A lower bound worked in full for the nitrosomethyl radical (H₂CNO) with N–O at 1.7 Å, (3e, 3o)

The model geometry is planar Cs, with these bond lengths in Å: C–N 1.28; N–O 1.20; C–H1 1.09; C–H2 1.08. Angles: O–N–C 137°, H1–C–N 121°, H2–C–N 118°. Dihedral: H1–C–N–O 0°. From there N–O is set to 1.7 Å, the pieces moving rigidly. H is the Coulomb Hamiltonian of 3 electrons in the 3 natural orbitals of a ²A′ CASSCF/cc-pVDZ solution, with 10 inner orbitals (8 a′, 2 a″) kept full.

Orbitals (Cs labels; main atomic weights):
1 (a′): σ(N–O); O 2p 54%, N 2p 43%
2 (a′): O 2p
3 (a′): σ*(N–O); N 2p 45%, O 2p 42%

With E_pq = Σ_σ a†_pσ a_qσ, and leaving out the constant energy of the nuclei and inner orbitals, H = Σ h_pq E_pq + ½ Σ (pq|rs)(E_pq E_rs − δ_qr E_ps). The integrals below, rounded to whole millihartrees (mEh), define this finite model, whose lower bounds say nothing about the continuum. Those not related to them by permutation symmetry are zero.
h₁₁ = −1592, h₂₂ = −1672, h₃₃ = −1304, h₁₂ = −31, h₁₃ = −255, h₂₃ = 22
(11|11) = 556, (22|22) = 804, (33|33) = 628, (11|22) = 535, (11|33) = 579, (22|33) = 553
(12|12) = 25, (13|13) = 218, (23|23) = 26
(11|12) = 4, (11|13) = 46, (11|23) = −2, (12|13) = 21, (12|22) = 25, (12|23) = 18, (12|33) = −1, (13|22) = 211, (13|23) = −15, (13|33) = 32, (22|23) = −23, (23|33) = −6

Enclose its lowest doublet energy E by a trial state and a certificate short enough to check.

Energy bounds are rounded outwards (lower ones down, upper ones up), and floors on eigenvalues and the certificate's constant are rounded down. Gaps come from the printed energies.

The determinant Φ with occupations |210⟩ has E₀ = 2h₁₁ + h₂₂ + (11|11) + 2(11|22) − (12|12) = −3255. These orthogonal functions have its spin:
E₃₁²Φ/2, with coupling to Φ (13|13) = 218, lies −2h₁₁ + 2h₃₃ − (11|11) + (33|33) − 2(11|22) + 2(22|33) + (12|12) − (23|23) = 683 above it
E₂₁E₃₂Φ, with squared norm 2 and coupling to Φ −h₁₃ − (11|13) + 2(12|23) − (13|22) = 34
On Φ and these, H − E₀ has the lower triangle [0; 218, 683; 34, −6, 514]. The coefficients 1, −0.29, −0.06 give E ≤ −3255 − 71.4381/1.0913 ≤ −3320.46. Full CI, which is numerically exact, gives E ≤ −3323.534, so the correlation energy E₀ − E is 68.534 mEh.

On 3 electrons, H is a sum over pairs of K = (h + h′)/2 + v, where h and h′ act on the pair's two electrons and v is their repulsion. A doublet has on average 1.5 singlet and 1.5 triplet pairs. Each costs at least K's lowest eigenvalue for its spin (the D condition). The normalized pair 11 has 2×(−1592)/2 + 556 = −1036.0, and 12 has (−1592 − 1672)/2 + 535 ± 25. Here are K's blocks, as rounded lower triangles, each with a floor on its eigenvalues that was proved by exact elimination.
Singlet 11, 12, 13, 22, 23, 33: [−1036.0; −16.3, −1072.0; −115.3, 30.0, −651.0; 25.0, 13.4, 25.5, −868.0; 29.7, 101.5, −31.5, −17.0, −909.0; 218.0, −21.2, −135.1, 26.0, 7.1, −676.0] ≥ −1152.3
Triplet 12, 13, 23: [−1122.0; −12.0, −1087.0; −65.5, −1.5, −961.0] ≥ −1147.6
So E ≥ −1.5×1152.3 − 1.5×1147.6 ≥ −3449.9, a gap of 184% of the correlation energy.

Holes give the Q condition. The full shell has the Fock elements F₁₁ = −1592 + 556 + 2×535 − 25 + 2×579 − 218 = 949, F₂₂ = −1672 + 804 + 2×535 − 25 + 2×553 − 26 = 1257, F₃₃ = −1304 + 628 + 2×579 − 218 + 2×553 − 26 = 1344, F₁₂ = 11, F₁₃ = 227 and F₂₃ = −32, and the energy tr(h + F) = −1018. Its 3 holes have −F for h and the same repulsion, and form 1.5 singlet and 1.5 triplet pairs.
Singlet 11, 12, 13, 22, 23, 33: [−393.0; −2.1, −543.0; −95.5, 35.0, −349.5; 25.0, 27.6, 25.5, −453.0; 29.7, 115.5, −21.5, −9.9, −721.5; 218.0, −21.2, −115.3, 26.0, 14.1, −716.0] ≥ −835.6
Triplet 12, 13, 23: [−593.0; −7.0, −785.5; −79.5, 8.5, −773.5] ≥ −805.1
So E ≥ −1018 − 1.5×835.6 − 1.5×805.1 ≥ −3479.1, a gap of 227%.

Subtracting squares first does better. Let γ_pq = ⟨E_pq⟩ and Γ_pq,rs = Σ_στ ⟨a†_pσ a†_qτ a_sτ a_rσ⟩ = Γ_qp,sr = Γ_rs,pq in a real state, so that ⟨H⟩ = Σ h_pq γ_pq + ½ Σ (pr|qs) Γ_pq,rs. ‖B‖² is ⟨B†B⟩ summed over any spin components, and P†_pq = a†_p↑a†_q↓ + a†_q↑a†_p↓ (one term if p = q).
s₁ = ‖P†₁₁ − 0.38P†₁₃ + 0.31P†₃₃ + 0.05P†₂₃‖² = 1.3899 − 1.1444γ₁₁ − 0.0025γ₂₂ − 0.243γ₃₃ + 0.038γ₁₂ + 0.9956γ₁₃ − 0.031γ₂₃ + 0.5Γ₁₁,₁₁ + 0.1444Γ₁₃,₁₃ + 0.1444Γ₁₃,₃₁ + 0.0025Γ₂₃,₂₃ + 0.0025Γ₂₃,₃₂ + 0.04805Γ₃₃,₃₃ − 0.76Γ₁₁,₁₃ + 0.1Γ₁₁,₂₃ + 0.31Γ₁₁,₃₃ − 0.038Γ₁₃,₂₃ − 0.038Γ₁₃,₃₂ − 0.2356Γ₁₃,₃₃ + 0.031Γ₂₃,₃₃
s₂ = ‖P†₁₂ + 0.51P†₂₂ + 0.29P†₂₃ − 0.24P†₁₃‖² = 2.5435 − 1.0576γ₁₁ − 1.3442γ₂₂ − 0.1417γ₃₃ − 0.8808γ₁₂ − 0.58γ₁₃ + 0.1842γ₂₃ + Γ₁₂,₁₂ + Γ₁₂,₂₁ + 0.0576Γ₁₃,₁₃ + 0.0576Γ₁₃,₃₁ + 0.13005Γ₂₂,₂₂ + 0.0841Γ₂₃,₂₃ + 0.0841Γ₂₃,₃₂ − 0.48Γ₁₂,₁₃ + 1.02Γ₁₂,₂₂ + 0.58Γ₁₂,₂₃ − 0.48Γ₁₂,₃₁ + 0.58Γ₁₂,₃₂ − 0.2448Γ₁₃,₂₂ − 0.1392Γ₁₃,₂₃ − 0.1392Γ₁₃,₃₂ + 0.2958Γ₂₂,₂₃
s₃ = ‖P†₁₃ + 0.16P†₂₂ + 0.15P†₁₂ + 0.02P†₂₃‖² = 2.0714 − 1.0225γ₁₁ − 0.0485γ₂₂ − 1.0004γ₃₃ − 0.088γ₁₂ − 0.006γ₁₃ − 0.3064γ₂₃ + 0.0225Γ₁₂,₁₂ + 0.0225Γ₁₂,₂₁ + Γ₁₃,₁₃ + Γ₁₃,₃₁ + 0.0128Γ₂₂,₂₂ + 0.0004Γ₂₃,₂₃ + 0.0004Γ₂₃,₃₂ + 0.3Γ₁₂,₁₃ + 0.048Γ₁₂,₂₂ + 0.006Γ₁₂,₂₃ + 0.3Γ₁₂,₃₁ + 0.006Γ₁₂,₃₂ + 0.32Γ₁₃,₂₂ + 0.04Γ₁₃,₂₃ + 0.04Γ₁₃,₃₂ + 0.0064Γ₂₂,₂₃
s₄ = ‖P†₁₁ + 0.54P†₂₂ + 0.31P†₃₃‖² = 1.3877 − γ₁₁ − 0.2916γ₂₂ − 0.0961γ₃₃ + 0.5Γ₁₁,₁₁ + 0.1458Γ₂₂,₂₂ + 0.04805Γ₃₃,₃₃ + 0.54Γ₁₁,₂₂ + 0.31Γ₁₁,₃₃ + 0.1674Γ₂₂,₃₃
s₅ = ‖P†₁₃ + 0.34P†₁₁ + 0.11P†₃₃ − 0.01P†₂₃‖² = 2.1279 − 1.1156γ₁₁ − 0.0001γ₂₂ − 1.0122γ₃₃ + 0.02γ₁₂ − 0.9γ₁₃ + 0.0022γ₂₃ + 0.0578Γ₁₁,₁₁ + Γ₁₃,₁₃ + Γ₁₃,₃₁ + 0.0001Γ₂₃,₂₃ + 0.0001Γ₂₃,₃₂ + 0.00605Γ₃₃,₃₃ + 0.68Γ₁₁,₁₃ − 0.0068Γ₁₁,₂₃ + 0.0374Γ₁₁,₃₃ − 0.02Γ₁₃,₂₃ − 0.02Γ₁₃,₃₂ + 0.22Γ₁₃,₃₃ − 0.0022Γ₂₃,₃₃

In ⟨H⟩ − 285.3s₁ − 30s₂ − 157.7s₃ − 35s₄ − 3.5s₅, these coefficients change:
constant: −1.3899×285.3 − 2.5435×30 − 2.0714×157.7 − 1.3877×35 − 2.1279×3.5 ≥ −855.53
γ₁₁: −1592 + 1.1444×285.3 + 1.0576×30 + 1.0225×157.7 + 35 + 1.1156×3.5 ≈ −1033.62
γ₂₂: −1672 + 0.0025×285.3 + 1.3442×30 + 0.0485×157.7 + 0.2916×35 + 0.0001×3.5 ≈ −1613.11
γ₃₃: −1304 + 0.243×285.3 + 0.1417×30 + 1.0004×157.7 + 0.0961×35 + 1.0122×3.5 ≈ −1065.75
γ₁₂: −62 − 0.038×285.3 + 0.8808×30 + 0.088×157.7 − 0.02×3.5 ≈ −32.61
γ₁₃: −510 − 0.9956×285.3 + 0.58×30 + 0.006×157.7 + 0.9×3.5 ≈ −772.55
γ₂₃: 44 + 0.031×285.3 − 0.1842×30 + 0.3064×157.7 − 0.0022×3.5 ≈ 95.63
Γ₁₁,₁₁: 278 − 0.5×285.3 − 0.5×35 − 0.0578×3.5 ≈ 117.65
Γ₁₂,₁₂: 535 − 30 − 0.0225×157.7 ≈ 501.45
Γ₁₂,₂₁: 25 − 30 − 0.0225×157.7 ≈ −8.55
Γ₁₃,₁₃: 579 − 0.1444×285.3 − 0.0576×30 − 157.7 − 3.5 ≈ 374.87
Γ₁₃,₃₁: 218 − 0.1444×285.3 − 0.0576×30 − 157.7 − 3.5 ≈ 13.87
Γ₂₂,₂₂: 402 − 0.13005×30 − 0.0128×157.7 − 0.1458×35 ≈ 390.98
Γ₂₃,₂₃: 553 − 0.0025×285.3 − 0.0841×30 − 0.0004×157.7 − 0.0001×3.5 ≈ 549.7
Γ₂₃,₃₂: 26 − 0.0025×285.3 − 0.0841×30 − 0.0004×157.7 − 0.0001×3.5 ≈ 22.7
Γ₃₃,₃₃: 314 − 0.04805×285.3 − 0.04805×35 − 0.00605×3.5 ≈ 298.59
Γ₁₁,₁₃: 92 + 0.76×285.3 − 0.68×3.5 ≈ 306.45
Γ₁₁,₂₂: 25 − 0.54×35 = 6.1
Γ₁₁,₂₃: 42 − 0.1×285.3 + 0.0068×3.5 ≈ 13.49
Γ₁₁,₃₃: 218 − 0.31×285.3 − 0.31×35 − 0.0374×3.5 ≈ 118.58
Γ₁₂,₁₃: −4 + 0.48×30 − 0.3×157.7 = −36.91
Γ₁₂,₂₂: 50 − 1.02×30 − 0.048×157.7 ≈ 11.83
Γ₁₂,₂₃: 36 − 0.58×30 − 0.006×157.7 ≈ 17.65
Γ₁₂,₃₁: 42 + 0.48×30 − 0.3×157.7 = 9.09
Γ₁₂,₃₂: 422 − 0.58×30 − 0.006×157.7 ≈ 403.65
Γ₁₃,₂₂: 36 + 0.2448×30 − 0.32×157.7 = −7.12
Γ₁₃,₂₃: −2 + 0.038×285.3 + 0.1392×30 − 0.04×157.7 + 0.02×3.5 ≈ 6.78
Γ₁₃,₃₂: −30 + 0.038×285.3 + 0.1392×30 − 0.04×157.7 + 0.02×3.5 ≈ −21.22
Γ₁₃,₃₃: 64 + 0.2356×285.3 − 0.22×3.5 ≈ 130.45
Γ₂₂,₂₃: −46 − 0.2958×30 − 0.0064×157.7 ≈ −55.88
Γ₂₂,₃₃: 26 − 0.1674×35 ≈ 20.14
Γ₂₃,₃₃: −12 − 0.031×285.3 + 0.0022×3.5 ≈ −20.84
Sharing each, unrounded, among its equal moments gives new integrals, and a new K.
Singlet 11, 12, 13, 22, 23, 33: [−798.33; −5.87, −830.46; −56.45, 10.00, −660.94; 6.10, −3.16, −5.03, −831.15; 9.54, 17.52, −15.37, −5.71, −767.03; 118.58, −21.21, −180.90, 20.14, 19.08, −468.58] ≥ −836.76
Triplet 12, 13, 23: [−813.36; 0.91, −688.69; 0.14, 5.85, −812.43] ≥ −813.39
So E ≥ −855.53 − 1.5×836.76 − 1.5×813.39 ≥ −3330.76, a gap of 11%, and with the short trial state −3330.76 ≤ E ≤ −3320.46.

What each square buys, with the weights optimized afresh each time:
square | E ≥ with those up to it | E ≥ with all but it
s₁ | −3396.4 | −3438.5
s₂ | −3359.5 | −3354.7
s₃ | −3340.3 | −3355.8
s₄ | −3331.0 | −3340.3
s₅ | −3330.7 | −3331.0

A semidefinite program over all squares of aa, a†a† and a†a (DQG) certifies −3325.383 (a gap of 2.7%, in 0.01 s). Adding T1 and T2′, the sums of two squares of cubic operators whose three-electron terms cancel, gives −3323.535 (exact but for rounding).